Three electrons on a ring with a barrier

Three electrons (ħ = m = 1) move in the continuum on a ring of circumference 6, with −3 ≤ x ≤ 3, in the potential v(x) = 0.5χ[−0.5, 0.5], where χ is 1 on its interval and 0 elsewhere. They have the softened Coulomb repulsion w(r) = 1/√(r² + 0.25) along the chord r = (6/π)|sin(πΔx/6)|. E is the lowest doublet without flux. What does a flux Φ of half a quantum do?

Bounds, including those on w and one-electron levels, are rounded outwards (lower ones down, upper ones up). Tabulated gaps come from the printed numbers.

The lowest one-electron levels are:
Φ | orbital | free wavenumber | energy to first order in v | certified at least
0 | 1 | 0 | 0 + 0.083 | 0.060
0 | 2, 3 | ±(1/3)π | 0.548 + 0.083 ± 0.069 | 0.561, 0.703
0 | 4, 5 | ±(2/3)π | 2.193 + 0.083 ± 0.034 | 2.239, 2.321
½ | 1, 2 | ±(1/6)π | 0.137 + 0.083 ± 0.080 | 0.140, 0.275
½ | 3, 4 | ±(1/2)π | 1.234 + 0.083 ± 0.053 | 1.262, 1.380
Dropping w gives E ≥ 2 × 0.060 + 0.561 = 0.681, and w ≥ w(6/π) ≥ 0.506 for each of three pairs raises that to 2.199.

A preliminary trial state gives E ≤ 3.01. Bazley's inequality w ≥ P[P(w + c)⁻¹P]⁻¹P − c holds for any projection P and shift c > 0. If P keeps the orbital products with energy under the cutoff 3.01 + 3c, all others stay at or above 3.01, and a finite matrix gives the bound. Projected singly, the pairs in the orbitals (1,1,2), even or odd under exchange, would trade means for harmonic means:
pair | number | ⟨w⟩ | 1/⟨1/(w + 0.1)⟩ − 0.1
(1,1) even | 1 | 0.928 | 0.774
(1,2) odd | 1.5 | 0.905 − 0.290 ≈ 0.615 | 0.589
(1,2) even | 0.5 | 0.905 + 0.290 ≈ 1.195 | 1.029
First order is about 0.681 + 0.928 + 1.5 × 0.615 + 0.5 × 1.195 ≈ 3.129. The cutoff 3.31 keeps 18 doublets and gives 2.978. The best trial state's main configurations in the first eight orbitals have these uncertified weights.
orbitals | energy | in that matrix's lowest state | in the best trial state
(1,1,2) | 2 × 0.060 + 0.561 = 0.681 | 0.9438 | 0.9317
(2,3,3) | 0.561 + 2 × 0.703 = 1.967 | 0.0253 | 0.0292
(1,2,3) | 0.060 + 0.561 + 0.703 = 1.324 | 0.0162 | 0.0189
(1,2,5) | 0.060 + 0.561 + 2.321 = 2.942 | 0.0069 | 0.0086
(1,3,4) | 0.060 + 0.703 + 2.239 = 3.002 | 0.0064 | 0.0078
(1,1,4) | 2 × 0.060 + 2.239 = 2.359 | 0.0014 | 0.0015
(2,4,4) | 0.561 + 2 × 2.239 = 5.039 | left out | 0.0007
all others | – | under 0.0005 | 0.0016

Rayleigh–Ritz gives upper bounds, and gaps are relative to w's effect, 2.33.
c | cutoff | states | lower | upper | gap | time
0.1 | 3.31 | 18 | 2.978 | 3.020 | 1.8% | 30 ms
1 | 6.01 | 48 | 3.000 | 3.012 | 0.52% | 30 ms
3 | 12.01 | 144 | 3.0073 | 3.0087 | 0.060% | 40 ms
7 | 24.01 | 402 | 3.008225 | 3.008320 | 0.0041% | 0.11 s
15 | 48.01 | 1132 | 3.0082893 | 3.0082983 | 0.00039% | 0.72 s
At the fixed cutoff 24.01, c = 0.35 gives 3.007846, c = 3.5 gives 3.008160, c = 7 gives 3.008225 and c = 7.7 gives only the omitted states' 24.01 − 3 × 7.7 = 0.91. Altogether 3.0082893 ≤ E ≤ 3.0082983. Even without w, the enclosures of the orbital energies would leave a gap of 3.6×10⁻⁶.

The same method encloses the other states.
state | bound without w | main orbitals and weight | lower | upper | minus E
lowest quartet at Φ = 0 | 1.324 | (1,2,3), over 99% | 3.3155877 | 3.3155971 | [0.3072894, 0.3073078]
lowest doublet at Φ = ½ | 0.555 | (1,1,2), 93% | 2.8880686 | 2.8880776 | [−0.1202297, −0.1202117]
lowest quartet at Φ = ½ | 1.677 | (1,2,3), over 99% | 3.6635420 | 3.6635508 | [0.6552437, 0.6552615]
The flux lowers the ground state by between 0.1202117 and 0.1202297. The ground state is a doublet at both fluxes.

Other repulsions give:
w | ground state at Φ = 0 | at Φ = ½ | shift
0.1/√(r² + 0.25) | doublet [0.92565, 0.92566] | doublet [0.80065, 0.80067] | [−0.12501, −0.12498]
0.25/√(r² + 0.25) | doublet [1.28546, 1.28548] | doublet [1.16181, 1.16183] | [−0.12367, −0.12363]
0.5/√(r² + 0.25) | doublet [1.87282, 1.87285] | doublet [1.75094, 1.75097] | [−0.12191, −0.12185]
1.5/√(r² + 0.25) | doublet [4.10136, 4.10140] | doublet [3.98094, 3.98098] | [−0.12046, −0.12038]